Temple's bound for H₇⁶⁺ as a capped trigonal antiprism

Nuclei 1–3 (charge 1) are at height z = 1.25, 1.5 from the z axis, at azimuths 0°, 120° and 240°; nuclei 4–6 (charge 1) are at height z = −1.25, 1.5 from the z axis, at azimuths 60°, 180° and 300°; nucleus 7 (charge 1) is at (0,0,3.25). They are held fixed. An electron in ℝ³, at distances r₁, …, r₇ from them, has H = −½Δ − 1/r₁ − … − 1/r₇ in atomic units. We enclose its ground energy E from a trial function's mean ⟨H⟩ and variance σ².

Bounds are rounded outwards (lower ones down, upper ones up), and gaps come from the printed numbers. Each basis's ⟨H⟩ and Eckart's numerator are rounded up, and ρ and Eckart's denominator down.

The point group C₃v makes the sites within {1–3} and {4–6} equivalent. The distances, which the sums use unrounded, are
site | to 1 | to 2 | to 3 | to 4 | to 5 | to 6 | to 7 | others' charge/distance, summed | ⟨H⟩ in its 1s orbital
1 | 0 | 2.60 | 2.60 | 2.92 | 3.91 | 2.92 | 2.5 | 2.11 | −2.58
4 | 2.92 | 2.92 | 3.91 | 0 | 2.60 | 2.60 | 4.74 | 1.92 | −2.40
7 | 2.5 | 2.5 | 2.5 | 4.74 | 4.74 | 4.74 | 0 | 1.83 | −2.30

The ground state has no node, so the group leaves it unchanged, and all trial functions below are invariant too. If ρ is at most the next level of that symmetry, then ⟨(H−E)(H−ρ)⟩ ≥ 0, so E ≥ ⟨H⟩ − σ²/(ρ − ⟨H⟩) once ⟨H⟩ < ρ. Birman–Schwinger with N Sturmian shells on each of the 7 sites and a bounded tail certifies these floors under the first three such levels:
N | lowest | second | third | time
2 | −4.54 | −4.52 | −4.49 | 20 ms
4 | −3.06 | −2.79 | −2.57 | 20 ms
6 | −2.98 | −2.62 | −2.23 | 50 ms
8 | −2.97 | −2.60 | −2.18 | 90 ms
12 | −2.96 | −2.59 | −2.16 | 1.0 s
14 | −2.959 | −2.587 | −2.153 | 2.5 s
So take ρ = −2.59.

As a first trial function u, add up
10e^(−0.5rᵢ²) + 5e^(−3rᵢ²) for i = 1–3;
5e^(−0.5rᵢ²) + 2e^(−3rᵢ²) for i = 4–6;
4e^(−0.5r₇²) + 3e^(−3r₇²).
With T = −½Δ and V = T − H, normalized u has ⟨T⟩ = 0.459, ⟨V⟩ = 3.312, ‖Tu‖² = 0.822, 2⟨Tu,Vu⟩ = 4.201 and ⟨V²⟩ = 11.931. So ⟨H⟩ is in [−2.853, −2.852] and σ² = ‖Hu‖² − ⟨H⟩² ≈ 0.822 − 4.201 + 11.931 − 8.136, from unrounded integrals, is at most 0.417, which gives E ≥ −2.853 − 0.417/0.262 ≥ −4.45.

Now give each site Gaussians with exponents 0.025×2.5ʲ, j = 0–31 for s, 1–10 for p, 1–6 for d and 2–4 for f, and keep their combinations of that symmetry; the interval integrals take 12 s. Temple uses the Ritz vector, and Lehmann's bound is Temple's maximized over the basis, which grows in j or in angular momentum, whichever gives the smaller σ². The split is the percentage of σ² within 0.12 of a site, from 0.12 to 1.2, and beyond 1.2 (uncertified).
basis | size | ⟨H⟩ | σ² ≤ | split | Temple | Lehmann | its gap/(−E)
s, j≤3 | 12 | −2.836 | 0.448 | 29/49/22 | −4.66 | −4.57 | 59%
sp, j≤3 | 27 | −2.916 | 0.293 | 39/51/10 | −3.82 | −3.75 | 28%
sp, j≤6 | 51 | −2.950 | 0.184 | 81/13/6 | −3.47 | −3.40 | 15%
sp, j≤10 | 83 | −2.952 | 0.0493 | 69/9/22 | −3.09 | −3.08 | 4.3%
sp, j≤15 | 98 | −2.9521 | 0.0191 | 20/23/57 | −3.005 | −2.995 | 1.5%
spd, j≤15 | 140 | −2.9573 | 0.00403 | 86/3/11 | −2.969 | −2.968 | 0.36%
spd, j≤20 | 155 | −2.95737 | 0.000918 | 38/13/49 | −2.9599 | −2.9598 | 0.082%
spdf, j≤20 | 185 | −2.957504 | 0.000362 | 96/1/3 | −2.95849 | −2.95848 | 0.033%
spdf, j≤25 | 200 | −2.957504 | 5.23×10⁻⁵ | 71/8/21 | −2.95765 | −2.95764 | 0.0046%
spdf, j≤31 | 218 | −2.9575046 | 1.92×10⁻⁵ | 20/21/59 | −2.957557 | −2.957552 | 0.0016%
In the last row Temple's bound is 1.92×10⁻⁵/0.368 ≈ 5.2×10⁻⁵ under ⟨H⟩, and beats the Sturmian floor −2.959.

Raising the top exponent from 2.3×10⁶ to 2.2×10⁸ divides σ² by 6.9 and lifts Temple's bound by 0.00084, while the unrounded ⟨H⟩ moves by less than 10⁻⁹. A missing cusp costs variance in proportion to (charge × ψ)² at the site. The best ψ has |ψ| = 0.27 at {1–3}, |ψ| = 0.14 at {4–6} and |ψ| = 0.12 at {7}, which, counting every site, predicts shares of 75%, 20% and 5%; within 0.12 of the sites, the row spdf, j≤20 has 76%, 19% and 5%.

Leaving out some of the 218 functions moves the two unrounded bounds as follows:
left out | ⟨H⟩ rises by | Lehmann falls by
j>10 | 5.1×10⁻⁶ | 0.083
exponents up to 0.0625 | 5.6×10⁻⁷ | 5.7×10⁻⁶
p | 0.0019 | 0.028
d | 0.0017 | 0.014
f | 0.00013 | 0.0012
those on {1–3} | 0.036 | 0.046
those on {4–6} | 0.0088 | 0.0036
those on {7} | 0.0018 | 0.0018

The second level's floor from N = 2, −4.52, is under E itself and can't serve as ρ. With ρ = −2.79 from N = 4, Temple's last gap would be 0.00011 in place of 5.2×10⁻⁵. Lehmann's method with two levels under ρ = −2.16 gives E ≥ −2.957527. Its floor for the second level of this symmetry, with the second Ritz value, puts that level in [−2.584337, −2.584249], which is [0.37316, 0.37328] above E. By Eckart's inequality, at most (⟨H⟩ − E)/(ρ − E) ≤ 2.3×10⁻⁵/0.367 ≤ 6.3×10⁻⁵ of the last Ritz vector's squared norm lies outside the true state. Altogether −2.957527 ≤ E ≤ −2.9575046.